Weighted Anderson clusters for the spin-(1, ½, ½) Heisenberg diamond chain

Each cell n ∈ ℤ has spins aₙ, bₙ and cₙ of lengths 1, ½ and ½ (ħ = 1), and

H = Σₙ [aₙ·bₙ + aₙ·cₙ + bₙ·aₙ₊₁ + cₙ·aₙ₊₁ + 1.5 bₙ·cₙ].

Bound the ground-state energy per cell, e, by sharing each coupling among its copies in a finite cluster, equally and then optimally.

Gaps come from the printed, rounded bounds.

If the translates of K add up to H, then e is at least K's lowest level. All bounds are verified and rounded outwards. On the consecutive sites a₁, b₁, c₁, a₂ (written a₁…a₂), equal shares give

K = a₁·b₁ + a₁·c₁ + b₁·a₂ + c₁·a₂ + (3/2) b₁·c₁.

For total spin 1, with a₁ + b₁ and a₁ + b₁ + c₁ of lengths (½, 0), (½, 1), (3/2, 1) or (3/2, 2), the matrix is [[−13/8, 2√2/3, 2/3, 0], [2√2/3, −9/8, 0, √10/6], [2/3, 0, −9/8, √5/6], [0, √10/6, √5/6, −1/8]]. The sectors of K begin at −1.625 for total spin 0 (2 multiplets), −2.625 for 1 (4), −1.125 for 2 (3) and 2.375 for 3 (1). So e ≥ −2.625.

On a₁…a₃, equal shares give

K = (1/2) (a₁·b₁ + a₂·b₂ + a₁·c₁ + a₂·c₂ + b₁·a₂ + b₂·a₃ + c₁·a₂ + c₂·a₃) + (3/4) (b₁·c₁ + b₂·c₂).

The lowest sectors of K begin at −2.267 for total spin 0 (13 multiplets), −2.5401 for 1 (30), −1.875 for 2 (29) and −1.125 for 3 (17). So e ≥ −2.541.

The lowest multiplet has ⟨a₁·b₁⟩ = −0.80 and ⟨a₂·b₂⟩ = −0.66; ⟨a₁·c₁⟩ = −0.80 and ⟨a₂·c₂⟩ = −0.66; ⟨b₁·a₂⟩ = −0.66 and ⟨b₂·a₃⟩ = −0.80; ⟨c₁·a₂⟩ = −0.66 and ⟨c₂·a₃⟩ = −0.80. To first order, moving part of a positive coupling to a copy with a higher mean raises the level. Optimizing and rounding gives

K = (1/3) a₁·b₁ + (2/3) a₂·b₂ + (1/3) a₁·c₁ + (2/3) a₂·c₂ + (2/3) b₁·a₂ + (1/3) b₂·a₃ + (2/3) c₁·a₂ + (1/3) c₂·a₃ + 0.75 b₁·c₁ + 0.75 b₂·c₂.

The lowest sectors of K begin at −2.319 for total spin 0, −2.4981 for 1, −1.981 for 2 and −1.238 for 3. So e ≥ −2.499.

Matrix-product states of bond dimension χ give e ≤ −2.179 (χ = 2), −2.371 (χ = 4), −2.423 (χ = 8) and −2.427 (χ = 16 to 48). For 11 of the 21 clusters tried, picked by their results, the table has the lower bound with equal shares, that level's total spin, and the bound with optimized shares. A gap is the distance to −2.427 as a fraction of |e| ≈ 2.427.

cluster | spins | states | equal shares | total spin | gap | optimized | gap | time
a₁…a₂ | 4 | 36 | −2.625 | 1 | 8.2% | −2.625 | 8.2% | 0.01 s
b₁…c₂ | 5 | 48 | −2.625 | 1 | 8.2% | −2.625 | 8.2% | 0.01 s
a₁…c₂ | 6 | 144 | −2.698 | 1 | 11% | −2.625 | 8.2% | 0.02 s
a₁…a₃ | 7 | 432 | −2.541 | 1 | 4.7% | −2.499 | 3.0% | 0.04 s
b₁…c₃ | 8 | 576 | −2.541 | 1 | 4.7% | −2.499 | 3.0% | 0.07 s
a₁…c₃ | 9 | 1728 | −2.587 | 1 | 6.6% | −2.498 | 2.9% | 0.2 s
b₁…a₄ | 9 | 1728 | −2.587 | 1 | 6.6% | −2.498 | 2.9% | 0.3 s
b₁…b₄ | 10 | 3456 | −2.634 | ½ | 8.5% | −2.484 | 2.3% | 0.5 s
c₁…c₄ | 10 | 3456 | −2.634 | ½ | 8.5% | −2.484 | 2.3% | 0.5 s
a₁…a₄ | 10 | 5184 | −2.504 | 1 | 3.2% | −2.461 | 1.4% | 0.3 s
a₁…b₄ | 11 | 10368 | −2.547 | ½ | 4.9% | −2.461 | 1.4% | 2 s

So −2.461 ≤ e ≤ −2.427. The lower bound comes from the row a₁…b₄, whose shares are listed below. Optimized, a₁…a₃ already beats the −2.504 of ten spins with equal shares. The cluster b₁…b₄, which cuts a₁·b₁, a₁·c₁ on the left and a₄·c₄, b₄·a₅, b₄·c₄ on the right, leaves an optimized gap of 0.057, which is 1.7 times the 0.034 of a₁…a₄, which cuts b₀·a₁, c₀·a₁ on the left and a₄·b₄, a₄·c₄ on the right. On b₁…a₄ optimizing gains 0.089. With the rest kept equal, reweighting aₙ·bₙ, aₙ·cₙ, bₙ·aₙ₊₁ and cₙ·aₙ₊₁ alone recovers 92% of the unrounded gain; bₙ·cₙ alone, 61% (separate gains need not add up).

On a₁…b₄, the rounded shares below, listed from left to right, prove e ≥ −2.461. At the optimum, some state of the lowest level gives all copies of a term one mean. The means are uncertified.

term | copies' means at equal shares | new shares | common mean at the optimum | trial state
aₙ·bₙ | −0.69, −0.57, −0.56, −0.93 | 0.15, 0.5, 0.35, 0 | −0.709 | −0.701
aₙ·cₙ | −0.85, −0.78, −0.76 | 0.15, 0.5, 0.35 | −0.709 | −0.701
bₙ·aₙ₊₁ | −0.76, −0.81, −0.84 | 0.35, 0.5, 0.15 | −0.709 | −0.701
cₙ·aₙ₊₁ | −0.59, −0.61, −0.64 | 0.35, 0.5, 0.15 | −0.709 | −0.701
bₙ·cₙ | 0.24, 0.24, 0.24 | 0.5, 0.5, 0.5 | 0.250 | 0.250

Periodic rings have the uncertified energies per cell −2.6250 for 2 cells (below [−2.461, −2.427]), −2.4975 for 3 (below) and −2.4592 for 4 (inside).

With coupling J on bₙ·cₙ, the cluster a₁…a₃ has these rounded best shares. The upper bounds use χ ≤ 16.

J | equal-share bound | shares of aₙ·bₙ | aₙ·cₙ | bₙ·aₙ₊₁ | cₙ·aₙ₊₁ | bₙ·cₙ | e ≥ | e ≤
0.375 | −2.822 | 1/3, 2/3 | 1/3, 2/3 | 2/3, 1/3 | 2/3, 1/3 | 0.1875, 0.1875 | −2.780 | −2.709
0.75 | −2.728 | 1/3, 2/3 | 1/3, 2/3 | 2/3, 1/3 | 2/3, 1/3 | 0.375, 0.375 | −2.686 | −2.615
2.25 | −2.353 | 1/3, 2/3 | 1/3, 2/3 | 2/3, 1/3 | 2/3, 1/3 | 1.125, 1.125 | −2.311 | −2.240
3 | −2.25 | 0.5, 0.5 | 0.5, 0.5 | 0.5, 0.5 | 0.5, 0.5 | 1.5, 1.5 | −2.25 | −2.249999